Width of the first band of the optical superlattice 6 cos 2x + 3 cos 4x

An atom on the infinite line has H = −d²/dx² + V with V = 6 cos 2x + 3 cos 4x, of period π, in recoil units. Bound the width of band 1, counting the lowest as 1.

Bounds are rounded outwards (lower ones down, upper ones up). Percentages, and bounds on the width for this V, come from the printed numbers.

V is even, so by Floquet theory gap n lies between the levels aₙ and bₙ that grow out of cos nx and sin nx. Band 1 runs from a₀ to min(a₁, b₁), and bounding all three as below shows that these are a₀ and b₁. Subdividing the period proves V ≥ v = −4.51, against −9 from the amplitudes alone.

a₀ is the lowest level among 1, cos 2x, cos 4x, …, where
V × 1 = 6 cos 2x + 3 cos 4x
V cos 2x = 3 + 1.5 cos 2x + 3 cos 4x + 1.5 cos 6x
V cos 4x = 1.5 + 3 cos 2x + 3 cos 6x + 1.5 cos 8x
V cos 6x = 1.5 cos 2x + 3 cos 4x + 3 cos 8x + 1.5 cos 10x
Twice the mean of f(H − E)g, for f and g up to cos 6x, is the matrix

  [−2E, 6, 3, 0]
  [6, 5.5 − E, 3, 1.5]
  [3, 3, 16 − E, 3]
  [0, 1.5, 3, 36 − E]

At E = −2.33297 its pivots in Gaussian elimination (exact in sign) are 4.67, 0.117, 10.1 and −0.0113. As one is negative, min–max gives a₀ < −2.33297. On the omitted waves H − E ≥ q² + v − E, where q ≥ 8 is the wave number. So the Schur complement is at least the matrix minus Σ uuᵀ/(q² + v − E), with u each wave's column of couplings. For the lower bound take E = −2.333:

omitted | u | denominator
cos 8x | (0, 0, 1.5, 3) | 64 − 4.51 + 2.333 = 61.823
cos 10x | (0, 0, 0, 1.5) | 100 − 4.51 + 2.333 = 97.823

The entries that change are
(3, 3): 18.333 − 2.25/61.823 ≈ 18.296606
(3, 4): 3 − 4.5/61.823 ≈ 2.927212
(4, 4): 38.333 − 9/61.823 − 2.25/97.823 ≈ 38.164422

The pivots become 4.67, 0.118, 10.1 and 0.0217. As none is negative, a₀ ≥ −2.333.

b₁ is the lowest level among sin x, sin 3x, sin 5x, …, where
V sin x = −3 sin x + 1.5 sin 3x + 1.5 sin 5x
V sin 3x = 1.5 sin x + 3 sin 5x + 1.5 sin 7x
V sin 5x = 1.5 sin x + 3 sin 3x + 3 sin 7x + 1.5 sin 9x
V sin 7x = 1.5 sin 3x + 3 sin 5x + 3 sin 9x + 1.5 sin 11x
Up to sin 7x the matrix is

  [−2 − E, 1.5, 1.5, 0]
  [1.5, 9 − E, 3, 1.5]
  [1.5, 3, 25 − E, 3]
  [0, 1.5, 3, 49 − E]

At E = −2.24765 its pivots are 0.248, 2.16, 1.04 and −0.153. As one is negative, b₁ < −2.24765. For the lower bound take E = −2.24769:

omitted | u | denominator
sin 9x | (0, 0, 1.5, 3) | 81 − 4.51 + 2.24769 = 78.73769
sin 11x | (0, 0, 0, 1.5) | 121 − 4.51 + 2.24769 = 118.73769

The entries that change are
(3, 3): 27.24769 − 2.25/78.73769 ≈ 27.219114
(3, 4): 3 − 4.5/78.73769 ≈ 2.942848
(4, 4): 51.24769 − 9/78.73769 − 2.25/118.73769 ≈ 51.114437

The pivots become 0.248, 2.16, 1.03 and 0.231. As none is negative, b₁ ≥ −2.24769.

So 0.08528 ≤ b₁ − a₀ ≤ 0.08535. With other numbers of waves in each sector:

waves | a₀ | b₁ | uncertainty/width | time
1 | [−4.7, 0.1] | [−2.43, −1.99] | 6142% | 2 ms
2 | [−2.336, −2.305] | [−2.256, −2.200] | 102% | 2 ms
3 | [−2.336, −2.316] | [−2.2479, −2.2458] | 26% | 3 ms
4 | [−2.332991, −2.332974] | [−2.247682, −2.247655] | 0.052% | 2 ms
5 | [−2.3329898, −2.3329804] | [−2.24768056, −2.24767960] | 0.012% | 6 ms
6 | [−2.33298936, −2.33298933] | [−2.24768052, −2.24768051] | 4.7×10⁻⁵% | 2 ms

The width therefore lies in [0.08530881, 0.08530885], about 8.5% of the free value 1 − 0.

A band's Wannier function is centred on x = 0 if its two edges have the same parity, and on π/2 otherwise (Kohn, Zak). Certified with up to 24 waves, and rounded outwards:

band | bottom | top | centre
1 | a₀ ≥ −2.333 | b₁ ≤ −2.247 | π/2
2 | a₁ ≥ 1.338 | b₂ ≤ 1.840 | π/2
3 | a₂ ≥ 6.412 | b₃ ≤ 8.570 | π/2

Changing one amplitude:

amplitude of cos 4x | width of band 1
−3 | [0.0246, 0.0247]
0 | [0.0490, 0.0491]
1.5 | [0.0661, 0.0662]
3 | [0.0853, 0.0854]
6 | [0.119, 0.120]
9 | [0.130, 0.131]